Two-electron density-matrix bounds for the H₁₀²⁺ ring at 2 Å, (8e, 10o)

The 10 protons lie in order on a regular polygon with the side 2 Å. H is the Coulomb Hamiltonian of 8 electrons in the 10 natural orbitals of a ¹Ag CASSCF/6-31G solution. This finite model is defined by its integrals in double precision, and its lower bounds say nothing about the continuum.

Orbitals (D2h labels; main atomic weights):
1 (ag): σ; H2/H5/H7/H10 1s 51%, H1/H6 1s 26%
2 (b₁u): σ; H2/H5/H7/H10 1s 60%, H1/H6 1s 36%
3 (b₂u): σ; H3/H4/H8/H9 1s 76%, H2/H5/H7/H10 1s 24%
4 (ag): σ; H3/H4/H8/H9 1s 70%, H1/H6 1s 25%
5 (b₃g): σ; H2/H5/H7/H10 1s 61%, H3/H4/H8/H9 1s 39%
6 (b₁u): σ*; H3/H4/H8/H9 1s 73%, H1/H6 1s 23%
7 (b₂u): σ*; H2/H5/H7/H10 1s 75%, H3/H4/H8/H9 1s 24%
8 (b₃g): σ*; H3/H4/H8/H9 1s 60%, H2/H5/H7/H10 1s 39%
9 (b₁u): σ*; H1/H6 1s 40%, H2/H5/H7/H10 1s 38%
10 (ag): σ*; H1/H6 1s 48%, H2/H5/H7/H10 1s 44%

The determinant Φ with occupations |2222000000⟩ lies at −3.7660 hartree. E is H's lowest singlet eigenvalue, in millihartree (mEh) from there, and −E will be called the correlation energy. How closely does each positivity condition bound E, and what does it forbid?

Energy bounds are rounded outwards (lower ones down, upper ones up). The gaps and percentages that follow come from the printed numbers, and are rounded down where marked ≥.

⟨H⟩ is linear in the one- and two-electron density matrices (the moments), so its minimum under conditions that every state obeys is a lower bound, here certified in interval arithmetic. The minimizing moments are called the optimum. With annihilators a, occupations n = a†a and their total N, ⟨B†B⟩ ≥ 0 for any linear combination B of monomials aa (D), a†a† (Q) or a†a (G). For aaa (T1) or a†aa (T2), the three-electron terms cancel in ⟨B†B + BB†⟩ ≥ 0. The moments are spin-invariant, and obey the sum rules ⟨X(N − 8)⟩ = ⟨XS_z⟩ = 0 for X = 1 or a†a. So the 8 electrons form 10 singlet and 18 triplet pairs, and the 12 holes 21 and 45. The 719 distinct moments fill blocks of these sizes.
operators | Ag | B₃g | B₁u | B₂u
D, Q, spin 0 | 18 | 12 | 13 | 12
D, Q, spin 1 | 8 | 12 | 13 | 12
G, spin 0 | 26 | 24 | 26 | 24
G, spin 1 | 26 | 24 | 26 | 24
T1, spin 1/2 | 83 | 82 | 83 | 82
T1, spin 3/2 | 28 | 32 | 28 | 32
T2, spin 1/2 | 252 | 248 | 252 | 248
T2, spin 3/2 | 111 | 114 | 111 | 114

H couples Φ by V = 98 mEh to a function with occupations |2211110000⟩ that lies Δ = 368 above it, so those two alone reach about Δ/2 − √(V² + Δ²/4) = −24. Full CI (3,540 ¹Ag functions) gives a state Ψ with the leading weights |2222000000⟩ 0.379, |2211110000⟩ 0.040, |2202200000⟩ 0.034, |2220020000⟩ 0.026, |1122101000⟩ 0.023, |2022200000⟩ 0.022 and occupations 1.666, 1.602, 1.572, 1.509, 0.538, 0.357, 0.226, 0.207, 0.171, 0.152. With such a weight, Φ may lie well above the Hartree–Fock determinant, which would make relative gaps look smaller. Another singlet lies only about 2.4 mEh higher, so an optimum may resemble a mixture of states more than Ψ. Ψ proves E ≤ −356.5 and is numerically exact, so a lower bound's gap to that is its own slack. Among cheaper upper bounds, CISD (92 functions) gives −247, CISDT (459 functions) gives −262 and CISDTQ (1,417 functions) gives −335.

In the ladder, Pauli caps each spin orbital at one electron. An eigenvalue is the least value of a condition's mean square over B with coefficients of norm 1, and the last column has those below −10⁻⁵ of the next two conditions, at each optimum.
conditions | E ≥ | gap | gap over −E | seconds | eigenvalues
D | −2096 | 1739.5 | 488% | 0.2 | Q −1.6, G −6.0
D+Pauli | −2041 | 1684.5 | 473% | 0.2 | Q −0.94, G −4.8
DQ | −1724 | 1367.5 | 384% | 0.2 | G −2.8, T1 −0.50
DG | −466.4 | 109.9 | 31% | 0.3 | Q −0.15, T1 −0.17
DQG | −460.1 | 103.6 | 29% | 0.3 | T1 −0.11, T2 −0.12
DQG+T1 | −414.0 | 57.5 | 16% | 0.8 | T2 −0.055
DQG+T2 | −399.5 | 43.0 | 12% | 5.5 | T1 −0.021
DQG+T1+T2 | −393.0 | 36.5 | 10% | 7.0 | –

D alone lets orbital 1 [σ] hold 2.92 electrons, and Pauli closes 3.2% of the D gap.

The D+Pauli optimum violates Q, for example on orbitals 2, 3 [σ]. For B = a†₂↑a†₃↑, B†B = (1−n₂↑)(1−n₃↑) = 1 − n₂↑ − n₃↑ + n₂↑n₃↑ has the mean 0.036 in Ψ, but −0.795 in that optimum. In all, Q closes 19% of the D+Pauli gap. Imposing this inequality alone gives E ≥ −2010, or 9.8% of the gain from Q. All of Q on these 2 orbitals gives E ≥ −2003, or 12% of that gain.

The DQ optimum violates G, for example on orbitals 1, 2 [σ]. Take B₁ = a†₂↓a₁↓ and B₂ = a†₁↑a₂↑.
rounded mean of | Ψ | DQ
B₁†B₁ = n₁↓(1−n₂↓) = n₁↓ − n₁↓n₂↓ | 0.167 | −0.413
B₂†B₂ = (1−n₁↑)n₂↑ = n₂↑ − n₁↑n₂↑ | 0.136 | −0.422
B₁†B₂ = a†₁↓a₂↓a†₁↑a₂↑ = a†₁↑a†₁↓a₂↓a₂↑ | 0.042 | −1.192
The last column's −0.422 for B₂ is already impossible, and the cross term makes it worse. For B = B₁ + B₂, ⟨B†B⟩ = −0.413 − 0.422 − 2×1.192 = −3.219, against 0.387 in Ψ. In all, G closes 92% of the DQ gap. Imposing this 2×2 block alone gives E ≥ −1721, or 0.2% of the gain from G. All of G on these 2 orbitals gives E ≥ −1721, or 0.2% of that gain.

The DG optimum violates Q, for example on orbitals 2, 3, 4, 5 [σ]. Take B₁ = a†₅↑a†₅↓, B₂ = a†₄↑a†₄↓, B₃ = a†₂↑a†₂↓ and B₄ = a†₃↑a†₃↓.
rounded mean of | Ψ | DG
B₁†B₁ = (1−n₅↑)(1−n₅↓) = 1 − n₅↑ − n₅↓ + n₅↑n₅↓ | 0.606 | 0.421
B₂†B₂ = (1−n₄↑)(1−n₄↓) = 1 − n₄↑ − n₄↓ + n₄↑n₄↓ | 0.131 | 0.375
B₃†B₃ = (1−n₂↑)(1−n₂↓) = 1 − n₂↑ − n₂↓ + n₂↑n₂↓ | 0.110 | 0.182
B₄†B₄ = (1−n₃↑)(1−n₃↓) = 1 − n₃↑ − n₃↓ + n₃↑n₃↓ | 0.115 | 0.181
B₁†B₂ = a₅↓a₅↑a†₄↑a†₄↓ = a†₄↑a†₄↓a₅↓a₅↑ | −0.013 | −0.039
B₁†B₃ = a₅↓a₅↑a†₂↑a†₂↓ = a†₂↑a†₂↓a₅↓a₅↑ | −0.131 | −0.192
B₁†B₄ = a₅↓a₅↑a†₃↑a†₃↓ = a†₃↑a†₃↓a₅↓a₅↑ | −0.170 | −0.204
B₂†B₃ = a₄↓a₄↑a†₂↑a†₂↓ = a†₂↑a†₂↓a₄↓a₄↑ | −0.004 | −0.185
B₂†B₄ = a₄↓a₄↑a†₃↑a†₃↓ = a†₃↑a†₃↓a₄↓a₄↑ | 0.025 | −0.190
B₃†B₄ = a₂↓a₂↑a†₃↑a†₃↓ = a†₃↑a†₃↓a₂↓a₂↑ | 0.025 | 0.020
For B = B₁ + B₂ + B₃ + B₄, the last column gives ⟨B†B⟩ = 0.421 + 0.375 + 0.182 + 0.181 − 2×0.039 − 2×0.192 − 2×0.204 − 2×0.185 − 2×0.190 + 2×0.020 = −0.421, against 0.426 in Ψ. In all, Q closes 5.7% of the DG gap. Imposing this 4×4 block alone gives E ≥ −466.1, or 4.8% of the gain from Q. All of Q on these 4 orbitals gives E ≥ −466.1, or 4.8% of that gain.

The DQG optimum violates T1, for example on orbitals 1, 4, 5 [σ] and 6, 7 [σ*]. Take B₁ = a₇↓a₅↑a₁↑ and B₂ = a₆↓a₄↑a₁↑ (braces are anticommutators).
rounded mean of | Ψ | DQG
{B₁†, B₁} = n₁↑n₅↑n₇↓ + (1−n₁↑)(1−n₅↑)(1−n₇↓) = 1 − n₁↑ − n₅↑ − n₇↓ + n₁↑n₅↑ + n₁↑n₇↓ + n₅↑n₇↓ | 0.088 | −0.008
{B₂†, B₂} = n₁↑n₄↑n₆↓ + (1−n₁↑)(1−n₄↑)(1−n₆↓) | 0.064 | −0.009
{B₁†, B₂} = [n₁↑ + (1−n₁↑)]a†₅↑a†₇↓a₆↓a₄↑ = a†₅↑a†₇↓a₆↓a₄↑ | 0.003 | −0.047
The last column's −0.009 for B₂ is already impossible, and the cross term makes it worse. For B = B₁ + B₂, ⟨B†B + BB†⟩ = −0.008 − 0.009 − 2×0.047 = −0.111, against 0.158 in Ψ. In all, T1 closes 44% of the DQG gap. Imposing this 2×2 block alone gives E ≥ −459.9, or 0.4% of the gain from T1. All of T1 on these 5 orbitals gives E ≥ −459.9, or 0.4% of that gain.

The DQG optimum violates T2, for example on orbitals 1, 2, 4 [σ]. Take B₁ = a†₂↓a₂↑a₁↑ and B₂ = a†₁↓a₄↑a₁↑.
rounded mean of | Ψ | DQG
{B₁†, B₁} = n₁↑n₂↑(1−n₂↓) + (1−n₁↑)(1−n₂↑)n₂↓ = n₂↓ + n₁↑n₂↑ − n₁↑n₂↓ − n₂↑n₂↓ | 0.046 | 0.018
{B₂†, B₂} = n₁↑(1−n₁↓)n₄↑ + (1−n₁↑)n₁↓(1−n₄↑) | 0.075 | −0.002
{B₁†, B₂} = −[n₁↑ + (1−n₁↑)]a†₁↓a†₂↑a₄↑a₂↓ = −a†₁↓a†₂↑a₄↑a₂↓ | −0.019 | −0.026
The last column's −0.002 for B₂ is already impossible, and the cross term makes it worse. For B = B₁ + B₂, ⟨B†B + BB†⟩ = 0.018 − 0.002 − 2×0.026 = −0.036, against 0.083 in Ψ. In all, T2 closes 58% of the DQG gap. Imposing this 2×2 block alone gains next to nothing. All of T2 on these 3 orbitals gains next to nothing.

T2 closes 37% of the DQG+T1 gap. Its eigenvalue −0.055 at that optimum belongs to B = 0.32 a†₆↓a₇↓a₂↑ − 0.31 a†₇↓a₆↓a₂↑ − 0.30 a†₇↑a₆↑a₂↑ + 0.30 a†₆↑a₇↑a₂↑ − 0.19 a†₄↓a₅↓a₂↑ + …

The optima's moments, here and above, are uncertified. In this selection, n with no arrow counts both spins, and S is an orbital's spin.
rounded mean of | Ψ | DQG+T1+T2 | DQG+T1 | DQG | DQ
n₁ | 1.666 | 1.646 | 1.694 | 1.575 | 1.004
n₂ | 1.602 | 1.550 | 1.558 | 1.595 | 0.986
n₃ | 1.572 | 1.559 | 1.567 | 1.606 | 0.992
n₄ | 1.509 | 0.999 | 1.002 | 0.968 | 1.010
n₅ | 0.538 | 0.935 | 0.933 | 0.920 | 1.005
n₆ | 0.357 | 0.347 | 0.339 | 0.380 | 0.861
n₇ | 0.226 | 0.353 | 0.343 | 0.396 | 0.887
n₈ | 0.207 | 0.212 | 0.197 | 0.202 | 0.493
n₉ | 0.171 | 0.194 | 0.177 | 0.161 | 0.287
n₁₀ | 0.152 | 0.205 | 0.191 | 0.195 | 0.475
a†₅↑a†₅↓a₃↓a₃↑ | −0.170 | −0.035 | −0.107 | −0.100 | −1.193
a†₆↑a†₆↓a₄↓a₄↑ | −0.167 | −0.048 | −0.132 | −0.095 | −1.117
a†₅↑a†₅↓a₂↓a₂↑ | −0.131 | −0.023 | −0.086 | −0.081 | −1.187
S₃·S₄ | −0.070 | −0.044 | −0.019 | −0.020 | 0.444
S₁·S₂ | −0.064 | −0.047 | −0.050 | −0.024 | 0.686

So −393.0 ≤ E ≤ −356.5. CISD provably holds at least 247/460.1 ≥ 53.6% of the correlation energy by DQG, and 247/393.0 ≥ 62.8% by DQG+T1+T2.